Bound states of a waveguide link with two leads

· · ↑
· A B
C D ·
↓ · ·

A to D are unit squares. Each arrow continues its row or column to infinity. With hard walls, bound the eigenvalues λₙ of −∇² below the continuum.

Bounds are rounded outwards (lower ones down, upper ones up). Gaps and binding energies come from the printed numbers.

The leads are 1 wide, so the continuum's edge is π² = 9.869604. Cutting off the leads and separating these pieces, with Neumann conditions on all sides that aren't entirely wall, can only lower any level that lies below the edge:

piece | size | hard on | levels/π²
AB, CD | 2×1 | left, right | (1/2)² + 0 = 1/4; too high: 1 + 0 = 1

With two values below 1, at most two levels lie there. Hard walls around AB give 5/4, too high to show binding.

Cut each lead off. A hard wall at the cut raises the levels. A Robin wall with the coefficient κ = √(t − ε), where t is that lead's threshold, can only lower any level that lies below the energy ε. With ε at the edge, finite elements (Lehmann–Goerisch from below, Ritz from above) bracket the count:

lead kept, in widths | Robin levels ≥ | hard levels ≤ | count | time
0 | 7.242, 8.269, 11.73 | 8.669, 12.06 | 1 to 2 | 0.2 s
1/2 | 7.812, 8.959, 11.05 | 8.105, 10.01 | 1 to 2 | 0.3 s
3/2 | 7.937, 9.199, 10.37 | 7.958, 9.371, 11.39 | 2 | 0.3 s

Putting ε at each level gives the lower bounds below, and trial tails that decay at the rate κ give the upper ones. Binding is the edge minus the upper bound.

n | κ | lower | upper | binding/edge | gap/binding
1 | 1.386 | 7.94761 | 7.94788 | 19.5% | 0.014%
2 | 0.7733 | 9.27115 | 9.27136 | 6.06% | 0.035%

So exactly two levels lie below the edge. The maps give the trial probabilities in percent (uncertified), with the sign of ψ, or ± where both signs matter.

n = 1, with 8% in the leads:
 · 30 16
16 30  ·

n = 2, with 34% in the leads:
  ·  +8 +25
−25  −8   ·